A lower bound worked in full for H₂CAl, (3e, 4o)

The model geometry is planar C2v, with these bond lengths in Å: Al–C 1.98; each C–H 1.10. Angle: H1–C–H2 110°. H is the Coulomb Hamiltonian of 3 electrons in the 4 natural orbitals of a ²B₁ CASSCF/cc-pVDZ solution, with 9 inner orbitals (6 a₁, 1 b₁, 2 b₂) kept full.

Orbitals (C2v labels; main atomic weights):
1 (a₁): on Al; Al 3s 76%, Al 3p 21%
2 (b₁): C 2pπ
3 (b₂): Al 3p
4 (b₁): Al 3pπ

With E_pq = Σ_σ a†_pσ a_qσ, and leaving out the constant energy of the nuclei and inner orbitals, H = Σ h_pq E_pq + ½ Σ (pq|rs)(E_pq E_rs − δ_qr E_ps). The integrals below, rounded to whole millihartrees (mEh), define this finite model, whose lower bounds say nothing about the continuum. Those not related to them by permutation symmetry are zero.
h₁₁ = −870, h₂₂ = −764, h₃₃ = −680, h₄₄ = −658, h₂₄ = 36
(11|11) = 361, (22|22) = 479, (33|33) = 371, (44|44) = 367, (11|22) = 203, (11|33) = 350, (11|44) = 348, (22|33) = 203, (22|44) = 218, (33|44) = 324
(12|12) = 4, (13|13) = 84, (14|14) = 82, (23|23) = 1, (24|24) = 19, (34|34) = 22
(11|24) = −25, (12|14) = −13, (22|24) = 56, (23|34) = −4, (24|33) = −22, (24|44) = −26

Enclose its lowest doublet energy E by a trial state and a certificate short enough to check.

Energy bounds are rounded outwards (lower ones down, upper ones up), and floors on eigenvalues are rounded down. Gaps come from the printed energies.

The determinant Φ with occupations |2100⟩ has E₀ = 2h₁₁ + h₂₂ + (11|11) + 2(11|22) − (12|12) = −1741. These orthogonal functions have its spin:
E₃₁²Φ/2, with coupling to Φ (13|13) = 84, lies −2h₁₁ + 2h₃₃ − (11|11) + (33|33) − 2(11|22) + 2(22|33) + (12|12) − (23|23) = 393 above it
E₄₁²Φ/2, with coupling to Φ (14|14) = 82, lies −2h₁₁ + 2h₄₄ − (11|11) + (44|44) − 2(11|22) + 2(22|44) + (12|12) − (24|24) = 445 above it
E₂₁E₄₁Φ, with coupling to Φ (12|14) = −13
On Φ and these, H − E₀ has the lower triangle [0; 84, 393; 82, 22, 445; −13, −4, 66, 451]. The coefficients 1, −0.19, −0.17, 0.05 give E ≤ −1741 − 32.5495/1.0675 ≤ −1771.49. Full CI, which is numerically exact, gives E ≤ −1771.524, so the correlation energy E₀ − E is 30.524 mEh.

On 3 electrons, H is a sum over pairs of K = (h + h′)/2 + v, where h and h′ act on the pair's two electrons and v is their repulsion. A doublet has on average 1.5 singlet and 1.5 triplet pairs. Each costs at least K's lowest eigenvalue for its spin (the D condition). The normalized pair 11 has 2×(−870)/2 + 361 = −509.0, and 12 has (−870 − 764)/2 + 203 ± 4. Here are K's blocks, as rounded lower triangles, each with a floor on its eigenvalues that was proved by exact elimination.
Singlet 11, 22, 24, 33, 44: [−509.0; 4.0, −285.0; −18.4, 104.7, −474.0; 84.0, 1.0, −5.7, −309.0; 82.0, 19.0, −11.3, 22.0, −291.0] ≥ −561.4
Singlet 12, 14: [−610.0; −20.0, −334.0] ≥ −611.5
Singlet 13: −341.0
Singlet 23, 34: [−518.0; −8.0, −323.0] ≥ −518.4
Triplet 12, 14: [−618.0; 6.0, −498.0] ≥ −618.3
Triplet 13: −509.0
Triplet 23: −520.0
Triplet 24: −512.0
Triplet 34: −367.0
So E ≥ −1.5×611.5 − 1.5×618.3 = −1844.7, a gap of 240% of the correlation energy.

Holes give the Q condition. The full shell has the Fock elements F₁₁ = −870 + 361 + 2×203 − 4 + 2×350 − 84 + 2×348 − 82 = 1123, F₂₂ = −764 + 479 + 2×203 − 4 + 2×203 − 1 + 2×218 − 19 = 939, F₃₃ = −680 + 371 + 2×350 − 84 + 2×203 − 1 + 2×324 − 22 = 1338, F₄₄ = −658 + 367 + 2×348 − 82 + 2×218 − 19 + 2×324 − 22 = 1366 and F₂₄ = −11, and the energy tr(h + F) = 1794. Its 5 holes have −F for h and the same repulsion, and form 4 singlet and 6 triplet pairs.
Singlet 11, 22, 24, 33, 44: [−200.5; 4.0, 9.5; −18.4, 83.1, −339.3; 84.0, 1.0, −5.7, −298.0; 82.0, 19.0, −32.9, 22.0, −316.0] ≥ −385.9
Singlet 12, 14: [−308.5; −35.3, −192.3] ≥ −318.4
Singlet 13: at least −181.3
Singlet 23, 34: [−365.3; −23.3, −330.0] ≥ −376.9
Triplet 12, 14: [−316.5; −9.3, −356.3] ≥ −358.4
Triplet 13: at least −349.3
Triplet 23, 34: [−367.3; 15.3, −374.0] ≥ −386.4
Triplet 24: at least −377.3
So E ≥ 1794 − 4×385.9 − 6×386.4 = −2068.0, a gap of 971%.

Subtracting squares first does better. Let γ_pq = ⟨E_pq⟩ and Γ_pq,rs = Σ_στ ⟨a†_pσ a†_qτ a_sτ a_rσ⟩ = Γ_qp,sr = Γ_rs,pq in a real state, so that ⟨H⟩ = Σ h_pq γ_pq + ½ Σ (pr|qs) Γ_pq,rs. ‖B‖² is ⟨B†B⟩ summed over any spin components, P†_pq = a†_p↑a†_q↓ + a†_q↑a†_p↓ (one term if p = q), and σ_pq = a†_p σ a_q with Pauli's matrices.
s₁ = ‖P†₂₂‖² = 1 − γ₂₂ + 0.5Γ₂₂,₂₂
s₂ = ‖σ₃₄ + 0.94σ₄₃ − 0.24σ₂₃‖² = 2.8236γ₃₃ + 3γ₄₄ − 0.1152Γ₂₃,₂₃ − 0.0576Γ₂₃,₃₂ − 3.7672Γ₃₄,₃₄ − 1.8836Γ₃₄,₄₃ + 0.4512Γ₂₃,₃₄ + 0.9024Γ₂₃,₄₃ + 1.44Γ₂₄,₃₃ − 5.64Γ₃₃,₄₄
s₃ = ‖E₁₄ − 0.2E₁₂ + 0.18E₄₁ − 0.07E₂₁‖² = 0.0373γ₁₁ + 0.04γ₂₂ + γ₄₄ − 0.4γ₂₄ + 0.0449Γ₁₂,₂₁ + 1.0324Γ₁₄,₄₁ + 0.028Γ₁₁,₂₂ − 0.212Γ₁₁,₂₄ + 0.36Γ₁₁,₄₄ − 0.4252Γ₁₂,₄₁
s₄ = ‖E₁₃ + 0.19E₃₁‖² = 0.0361γ₁₁ + γ₃₃ + 1.0361Γ₁₃,₃₁ + 0.38Γ₁₁,₃₃
s₅ = ‖σ₄₄ − 0.2σ₂₄ + 0.06σ₂₂‖² = 0.0108γ₂₂ + 3.12γ₄₄ − 0.072γ₂₄ − 0.0108Γ₂₂,₂₂ − 0.2Γ₂₄,₂₄ − 0.28Γ₂₄,₄₂ − 3Γ₄₄,₄₄ + 0.072Γ₂₂,₂₄ + 1.2Γ₂₄,₄₄
s₆ = ‖σ₃₃‖² = 3γ₃₃ − 3Γ₃₃,₃₃

In ⟨H⟩ − 160.9s₁ − 19.2s₂ − 58s₃ − 68.9s₄ − 25s₅ − 24.6s₆, these coefficients change:
constant: −160.9
γ₁₁: −870 − 0.0373×58 − 0.0361×68.9 ≈ −874.65
γ₂₂: −764 + 160.9 − 0.04×58 − 0.0108×25 = −605.69
γ₃₃: −680 − 2.8236×19.2 − 68.9 − 3×24.6 ≈ −876.91
γ₄₄: −658 − 3×19.2 − 58 − 3.12×25 = −851.6
γ₂₄: 72 + 0.4×58 + 0.072×25 = 97
Γ₁₂,₂₁: 4 − 0.0449×58 ≈ 1.4
Γ₁₃,₃₁: 84 − 1.0361×68.9 ≈ 12.61
Γ₁₄,₄₁: 82 − 1.0324×58 ≈ 22.12
Γ₂₂,₂₂: 239.5 − 0.5×160.9 + 0.0108×25 = 159.32
Γ₂₃,₂₃: 203 + 0.1152×19.2 ≈ 205.21
Γ₂₃,₃₂: 1 + 0.0576×19.2 ≈ 2.11
Γ₂₄,₂₄: 218 + 0.2×25 = 223
Γ₂₄,₄₂: 19 + 0.28×25 = 26
Γ₃₃,₃₃: 185.5 + 3×24.6 = 259.3
Γ₃₄,₃₄: 324 + 3.7672×19.2 ≈ 396.33
Γ₃₄,₄₃: 22 + 1.8836×19.2 ≈ 58.17
Γ₄₄,₄₄: 183.5 + 3×25 = 258.5
Γ₁₁,₂₂: 4 − 0.028×58 ≈ 2.38
Γ₁₁,₂₄: −26 + 0.212×58 ≈ −13.7
Γ₁₁,₃₃: 84 − 0.38×68.9 ≈ 57.82
Γ₁₁,₄₄: 82 − 0.36×58 = 61.12
Γ₁₂,₄₁: −26 + 0.4252×58 ≈ −1.34
Γ₂₂,₂₄: 112 − 0.072×25 = 110.2
Γ₂₃,₃₄: −8 − 0.4512×19.2 ≈ −16.66
Γ₂₃,₄₃: −44 − 0.9024×19.2 ≈ −61.33
Γ₂₄,₃₃: −8 − 1.44×19.2 ≈ −35.65
Γ₂₄,₄₄: −52 − 1.2×25 = −82
Γ₃₃,₄₄: 22 + 5.64×19.2 ≈ 130.29
Sharing each, unrounded, among its equal moments gives new integrals, and a new K.
Singlet 11, 22, 24, 33, 44: [−513.65; 2.38, −287.05; −9.69, 112.22, −479.65; 57.82, 1.00, −25.21, −358.31; 61.12, 19.00, −23.69, 130.29, −334.60] ≥ −535.80
Singlet 12, 14: [−535.77; −1.42, −493.00] ≥ −535.83
Singlet 13: at least −513.17
Singlet 23, 34: [−533.98; −14.74, −409.76] ≥ −535.71
Triplet 12, 14: [−538.57; −0.08, −537.25] ≥ −538.58
Triplet 13: at least −538.40
Triplet 23, 34: [−538.20; −1.92, −526.09] ≥ −538.50
Triplet 24: at least −531.65
So E ≥ −160.9 − 1.5×535.83 − 1.5×538.58 ≥ −1772.52, a gap of 3.3%, and with the short trial state −1772.52 ≤ E ≤ −1771.49.

What each square buys, with the weights optimized afresh each time:
square | E ≥ with those up to it | E ≥ with all but it
s₁ | −1793.5 | −1844.7
s₂ | −1786.4 | −1774.3
s₃ | −1783.0 | −1782.5
s₄ | −1777.7 | −1778.0
s₅ | −1775.9 | −1776.5
s₆ | −1772.5 | −1775.9

A semidefinite program over all squares of aa, a†a† and a†a (DQG) certifies −1772.059 (a gap of 1.8%, in 0.02 s). Adding T1 and T2′, the sums of two squares of cubic operators whose three-electron terms cancel, gives −1771.525 (exact but for rounding).